A lower bound worked in full for HNOH, (3e, 3o)

The model geometry is planar Cs, with these bond lengths in Å: N–O 1.34; N–H1 1.03; O–H2 0.97. Angles: H1–N–O 101°, H2–O–N 105°. Dihedral: H1–N–O–H2 180°. H is the Coulomb Hamiltonian of 3 electrons in the 3 natural orbitals of a ²A″ CASSCF/STO-3G solution, with 7 inner orbitals (6 a′, 1 a″) kept full.

Orbitals (Cs labels; main atomic weights):
1 (a′): σ(O–H2); O 2p 63%, H2 1s 34%
2 (a″): N 2pπ
3 (a′): σ*(O–H2); H2 1s 62%, O 2p 29%

With E_pq = Σ_σ a†_pσ a_qσ, and leaving out the constant energy of the nuclei and inner orbitals, H = Σ h_pq E_pq + ½ Σ (pq|rs)(E_pq E_rs − δ_qr E_ps). The integrals below, rounded to whole millihartrees (mEh), define this finite model, whose lower bounds say nothing about the continuum. Those not related to them by permutation symmetry are zero.
h₁₁ = −1762, h₂₂ = −1095, h₃₃ = −905, h₁₃ = 124
(11|11) = 727, (22|22) = 694, (33|33) = 698, (11|22) = 361, (11|33) = 687, (22|33) = 333
(12|12) = 5, (13|13) = 184, (23|23) = 5
(11|13) = −56, (12|23) = −4, (13|22) = −63, (13|33) = −8

Enclose its lowest doublet energy E by a trial state and a certificate short enough to check.

Energy bounds are rounded outwards (lower ones down, upper ones up), and floors on eigenvalues are rounded down. Gaps come from the printed energies.

The determinant Φ with occupations |210⟩ has E₀ = 2h₁₁ + h₂₂ + (11|11) + 2(11|22) − (12|12) = −3175. These orthogonal functions have its spin:
E₃₁²Φ/2, with coupling to Φ (13|13) = 184, lies −2h₁₁ + 2h₃₃ − (11|11) + (33|33) − 2(11|22) + 2(22|33) + (12|12) − (23|23) = 1629 above it
On Φ and these, H − E₀ has the lower triangle [0; 184, 1629]. The coefficients 1, −0.11 give E ≤ −3175 − 20.7691/1.0121 ≤ −3195.52. Full CI, which is numerically exact, gives E ≤ −3195.572, so the correlation energy E₀ − E is 20.572 mEh.

On 3 electrons, H is a sum over pairs of K = (h + h′)/2 + v, where h and h′ act on the pair's two electrons and v is their repulsion. A doublet has on average 1.5 singlet and 1.5 triplet pairs. Each costs at least K's lowest eigenvalue for its spin (the D condition). The normalized pair 11 has 2×(−1762)/2 + 727 = −1035.0, and 12 has (−1762 − 1095)/2 + 361 ± 5. Here are K's blocks, as rounded lower triangles, each with a floor on its eigenvalues that was proved by exact elimination.
Singlet 11, 13, 22, 33: [−1035.0; 8.5, −462.5; 5.0, −5.7, −401.0; 184.0, 76.4, 5.0, −207.0] ≥ −1074.2
Singlet 12, 23: [−1062.5; −5.0, −662.0] ≥ −1062.6
Triplet 12, 23: [−1072.5; −3.0, −672.0] ≥ −1072.6
Triplet 13: −830.5
So E ≥ −1.5×1074.2 − 1.5×1072.6 = −3220.2, a gap of 120% of the correlation energy.

Holes give the Q condition. The full shell has the Fock elements F₁₁ = −1762 + 727 + 2×361 − 5 + 2×687 − 184 = 872, F₂₂ = −1095 + 694 + 2×361 − 5 + 2×333 − 5 = 977, F₃₃ = −905 + 698 + 2×687 − 184 + 2×333 − 5 = 1644 and F₁₃ = −62, and the energy tr(h + F) = −269. Its 3 holes have −F for h and the same repulsion, and form 1.5 singlet and 1.5 triplet pairs.
Singlet 11, 13, 22, 33: [−145.0; −35.4, −387.0; 5.0, −5.7, −283.0; 184.0, 32.5, 5.0, −946.0] ≥ −988.9
Singlet 12, 23: [−558.5; −36.0, −972.5] ≥ −975.7
Triplet 12, 23: [−568.5; 28.0, −982.5] ≥ −984.4
Triplet 13: −755.0
So E ≥ −269 − 1.5×988.9 − 1.5×984.4 ≥ −3229.0, a gap of 162%.

Subtracting squares first does better. Let γ_pq = ⟨E_pq⟩ and Γ_pq,rs = Σ_στ ⟨a†_pσ a†_qτ a_sτ a_rσ⟩ = Γ_qp,sr = Γ_rs,pq in a real state, so that ⟨H⟩ = Σ h_pq γ_pq + ½ Σ (pr|qs) Γ_pq,rs. ‖B‖² is ⟨B†B⟩ summed over any spin components, and σ_pq = a†_p σ a_q with Pauli's matrices.
s₁ = ‖σ₁₃ − 0.11σ₃₁ + 0.01σ₂₂‖² = 0.0363γ₁₁ + 0.0003γ₂₂ + 3γ₃₃ − 2.0242Γ₁₃,₁₃ − 1.0121Γ₁₃,₃₁ − 0.0003Γ₂₂,₂₂ + 0.66Γ₁₁,₃₃ − 0.0356Γ₁₂,₂₃ − 0.0178Γ₁₂,₃₂
s₂ = ‖E₂₂ + 0.05E₁₃ − 1‖² = 1 − γ₂₂ + 0.0025γ₃₃ − 0.1γ₁₃ + 0.0025Γ₁₃,₃₁ + Γ₂₂,₂₂ + 0.1Γ₁₂,₃₂

In ⟨H⟩ − 267.1s₁ − 42.6s₂, these coefficients change:
constant: −42.6
γ₁₁: −1762 − 0.0363×267.1 ≈ −1771.7
γ₂₂: −1095 − 0.0003×267.1 + 42.6 ≈ −1052.48
γ₃₃: −905 − 3×267.1 − 0.0025×42.6 ≈ −1706.41
γ₁₃: 248 + 0.1×42.6 = 252.26
Γ₁₃,₁₃: 687 + 2.0242×267.1 ≈ 1227.66
Γ₁₃,₃₁: 184 + 1.0121×267.1 − 0.0025×42.6 ≈ 454.23
Γ₂₂,₂₂: 347 + 0.0003×267.1 − 42.6 ≈ 304.48
Γ₁₁,₃₃: 184 − 0.66×267.1 ≈ 7.71
Γ₁₂,₂₃: −8 + 0.0356×267.1 ≈ 1.51
Γ₁₂,₃₂: −126 + 0.0178×267.1 − 0.1×42.6 ≈ −125.51
Sharing each, unrounded, among its equal moments gives new integrals, and a new K.
Singlet 11, 13, 22, 33: [−1044.70; 9.99, −57.16; 5.00, −5.66, −443.52; 7.71, 77.87, 5.00, −1008.41] ≥ −1046.34
Singlet 12, 23: [−1046.09; 1.07, −1041.44] ≥ −1046.33
Triplet 12, 23: [−1056.09; 0.44, −1051.44] ≥ −1056.14
Triplet 13: at least −965.62
So E ≥ −42.6 − 1.5×1046.34 − 1.5×1056.14 = −3196.32, a gap of 3.6%, and with the short trial state −3196.32 ≤ E ≤ −3195.52.

What each square buys, with the weights optimized afresh each time:
square | E ≥ with those up to it | E ≥ with all but it
s₁ | −3207.8 | −3220.1
s₂ | −3196.3 | −3207.8

A semidefinite program over all squares of aa, a†a† and a†a (DQG) certifies −3195.582 (a gap of 0.049%, in 0.02 s). Adding T1 and T2′, the sums of two squares of cubic operators whose three-electron terms cancel, gives −3195.573 (exact but for rounding).